Temple and Schur bounds for Cu₃Ni as a butterfly

Sites 1, 2, 3 are Cu²⁺ (s = 1/2); site 4 is Ni²⁺ (s = 1). H = Σ J Sᵢ·Sⱼ over 5 bonds (model values, cm⁻¹):
J = 40 on 1–3, 2–3
J = 25 on 2–4
J = 20 on 1–4
J = 10 on 1–2
Bound E(S), the lowest energy of total spin S, and find the ground state's spin.

Bounds are rounded outwards (lower ones down, upper ones up), and the squared elements w and the terms of Schur's sum are rounded up. Errors and differences come from the printed numbers.

With S(…) summing spins, H is H₀ = 10 S₁·S₂ + 25 S(1,2)·S(3,4) plus V = 15 S₁·S₃ − 5 S₁·S₄ + 15 S₂·S₃. If S(1,2) and S(3,4) have spins a and b, H₀ has Kambe's levels ε = −7.5 a(a+1) − 12.5 b(b+1) + 12.5 S(S+1) − 7.5. Piece by piece,
  15 S₃·S(1,2) ≥ −15×(1/2)×(1 + 1) = −15
  −5 S₁·S₄ ≥ −5×(1/2)×1 = −2.5
So V ≥ −15 − 2.5 = −17.5.

By Weyl, a sector's nth level is at least its nth ε − 17.5; ρ is this bound for n = 2. Its first Kambe state has ⟨H⟩ = η ≥ E, where each bond of V adds J × projection factors × the dot product of the groups it joins. V's squared elements w to other states follow from 6j symbols, and only nonzero ones are listed. Temple gives E ≥ η − Σw/(ρ − η) if η < ρ. The Schur complement gives E ≥ L if L < ρ and Σ w/(ε − 17.5 − L) ≤ η − L.

S = 1/2, 3 multiplets: (a, b) = (1, 3/2) at ε = −60, (1, 1/2) at −22.5, (0, 1/2) at −7.5.
  η = −60 + 15×(1/2)×(1/3)×(−5/2) − 5×(1/2)×(2/3)×(−5/2) + 15×(1/2)×(1/3)×(−5/2) = −205/3, between −68.334 and −68.333, and ρ = −40.
  To (1, 1/2) at −22.5: w = (15 + 5 + 15)²×1/18 < 68.06
  To (0, 1/2) at −7.5: w = (15 + 5 − 15)²×1/6 < 4.167
  Temple: E ≥ −68.334 − 72.227/28.333 ≥ −70.89.
  Schur: L = −70.65 works, as 68.06/30.65 + 4.167/45.65 ≤ 2.221 + 0.092 = 2.313 ≤ 2.316.

S = 3/2, 3 multiplets: (a, b) = (1, 3/2) at ε = −22.5, (0, 3/2) at −7.5, (1, 1/2) at 15.
  η = −22.5 + 15×(1/2)×(1/3)×(−1) − 5×(1/2)×(2/3)×(−1) + 15×(1/2)×(1/3)×(−1) = −155/6, between −25.8334 and −25.8333, and ρ = −25.
  To (0, 3/2) at −7.5: w = (15 − 2×5 − 15)²×5/48 < 10.417
  To (1, 1/2) at 15: w = (15 + 5 + 15)²×5/36 < 170.14
  Temple: E ≥ −25.8334 − 180.557/0.8333 ≥ −242.52, worse than Weyl's −40.
  Schur: L = −32.79 works, as 10.417/7.79 + 170.14/30.29 ≤ 1.3373 + 5.6171 = 6.9544 ≤ 6.9566.

Diagonalization certifies −69.659 ≤ E(1/2) ≤ −69.658. Errors from that upper end, relative to η − E ≈ −68.333 + 69.658 = 1.325, with Schur and Ritz keeping the lowest Kambe states exactly:
  Weyl: ≥ −77.5 (592%)
  Temple: ≥ −70.89 (93%)
  1 state: ≥ −70.65 (75%), ≤ −68.333 (100%)
  2 states: ≥ −69.696 (2.9%), ≤ −69.561 (7.3%)
Second-order perturbation theory, −68.333 − 68.06/37.5 − 4.167/52.5 ≈ −70.23, is too low by 43% of η − E.

For other spins Weyl gives E(5/2) ≥ 22.5 from (1, 3/2). So S = 1/2 is lowest, by between −32.79 + 69.658 = 36.868 and −25.8333 + 69.659 = 43.8257 cm⁻¹.